Heisenberg triangular-lattice fragment of five spins with a uniform cavity mode

With Pauli matrices X, Y, Z, and no cut-off on the quanta, whose energy is the unit,
H = h + a†a + gV(a + a†), g = 0.3,
h = 0.25(X₁ + X₂ + X₃ + X₄ + X₅) + 0.5(X₁X₂ + Y₁Y₂ + Z₁Z₂ + X₁X₃ + Y₁Y₃ + Z₁Z₃ + X₂X₃ + Y₂Y₃ + Z₂Z₃ + X₃X₄ + Y₃Y₄ + Z₃Z₄ + X₃X₅ + Y₃Y₅ + Z₃Z₅ + X₄X₅ + Y₄Y₅ + Z₄Z₅),
V = Z₁ + Z₂ + Z₃ + Z₄ + Z₅.
Enclose the lowest energy E.

Bounds, which may include a small safety margin, are rounded outwards (lower ones down, upper ones up). Gaps come from the printed numbers.

h has the lowest level −3.250. With |A|² = A†A, dropping |a + gV|² leaves h − 0.09V² ≥ −3.340, where
V² = 5 + 2(Z₁Z₂ + Z₁Z₃ + Z₁Z₄ + Z₁Z₅ + Z₂Z₃ + Z₂Z₄ + Z₂Z₅ + Z₃Z₄ + Z₃Z₅ + Z₄Z₅).
The bound ignores the commutators
C = [h, V] = −0.5i(Y₁ + Y₂ + Y₃ + Y₄ + Y₅),
D = [V, C] = −X₁ − X₂ − X₃ − X₄ − X₅,
C†C = 1.25 + 0.5(Y₁Y₂ + Y₁Y₃ + Y₁Y₄ + Y₁Y₅ + Y₂Y₃ + Y₂Y₄ + Y₂Y₅ + Y₃Y₄ + Y₃Y₅ + Y₄Y₅).

Eigenstates have ⟨[H, Va]⟩ = ⟨(C − V)a − gV²⟩ = 0. Adding cg times this and its adjoint turns the square into |a + g(1 − c)V − gcC|², and leaves h − g²[(1 + c²)V² − c(1 − c)D + c²C†C]. Its lowest level, a lower bound on E for any c, is at least −3.334 at c = 0.1, −3.332 at 0.15, −3.331 at 0.2, −3.331 at 0.25 and −3.332 at 0.3 (near the best of eleven values tried, 20 ms in all). For c = 0.2 the operator is
h − 0.0936V² + 0.0144D − 0.0036C†C = −0.4725 + 0.2356(X₁ + X₂ + X₃ + X₄ + X₅) + 0.5(X₁X₂ + X₁X₃ + X₂X₃ + X₃X₄ + X₃X₅ + X₄X₅) + 0.4982(Y₁Y₂ + Y₁Y₃ + Y₂Y₃ + Y₃Y₄ + Y₃Y₅ + Y₄Y₅) + 0.3128(Z₁Z₂ + Z₁Z₃ + Z₂Z₃ + Z₃Z₄ + Z₃Z₅ + Z₄Z₅) − 0.0018(Y₁Y₄ + Y₁Y₅ + Y₂Y₄ + Y₂Y₅) − 0.1872(Z₁Z₄ + Z₁Z₅ + Z₂Z₄ + Z₂Z₅).

The adiabatic bound works with the coordinate q = (a + a†)/2 instead. The zero-point energy of an oscillator of frequency κ gives a†a ≥ (1 − κ²)q² − (1 − κ)/2, and what is left can be minimized at each q. The lowest level of h + 0.6qV is concave in q, so it lies above its chords, and its slope is at most 3 in size. At q = 0, ±0.25, …, ±1.75 it is at least −3.251, −3.292, −3.391, −3.545, −3.951, −4.372, −4.803, −5.239. With κ = 0.55 the worst piece is −2.267 − 1.684q + 0.6975q² − 0.225, at q ≈ 1.207, so E ≥ −3.509. A finer and wider grid gives −3.501 at κ = 0.5, and a coherent state at q = 0 gives E ≤ −3.249.

Ritz gives −3.3077 with 1 quantum and −3.31106 with 2. From below, E ≥ x if every 32×32 pivot Fₙ = h + n − x − (n + 1)g²VFₙ₊₁⁻¹V is positive, where a completed square shows Fₙ ≥ n/2 for large n. With that and Ritz at 20 quanta, E is in [−3.3112057, −3.3112056] (60 ms). Relative to the shift from h's level (≈ 0.0612) the gaps are 47% (square), 32% (commutator) and 310% (adiabatic).

uncertified means | h | V² | D | C†C
lowest level at c = 0 | −3.25 | 1.00 | 1.00 | 0.25
at c = 0.2 | −3.25 | 1.00 | 1.00 | 0.25
Ritz state, with ⟨a†a⟩ ≈ 0.044 | −3.23 | 1.00 | 0.92 | 0.25

As g varies, with the lower bounds on the left:
g | square | commutator (c) | adiabatic (κ) | E | coherent state
0.075 | −3.256 | −3.256 (0.2) | −3.266 (0.97) | [−3.254, −3.253] | −3.249
0.15 | −3.273 | −3.271 (0.2) | −3.301 (0.9) | [−3.266, −3.265] | −3.249
0.225 | −3.301 | −3.296 (0.2) | −3.376 (0.75) | [−3.285, −3.284] | −3.249
0.3 | −3.340 | −3.331 (0.2) | −3.501 (0.5) | [−3.312, −3.311] | −3.249
0.45 | −3.971 | −3.963 (0.05) | −4.365 (0.15) | [−3.913, −3.912] | −3.899
0.6 | −6.055 | −6.054 (0.01) | −6.541 (0.05) | [−6.045, −6.044] | −6.043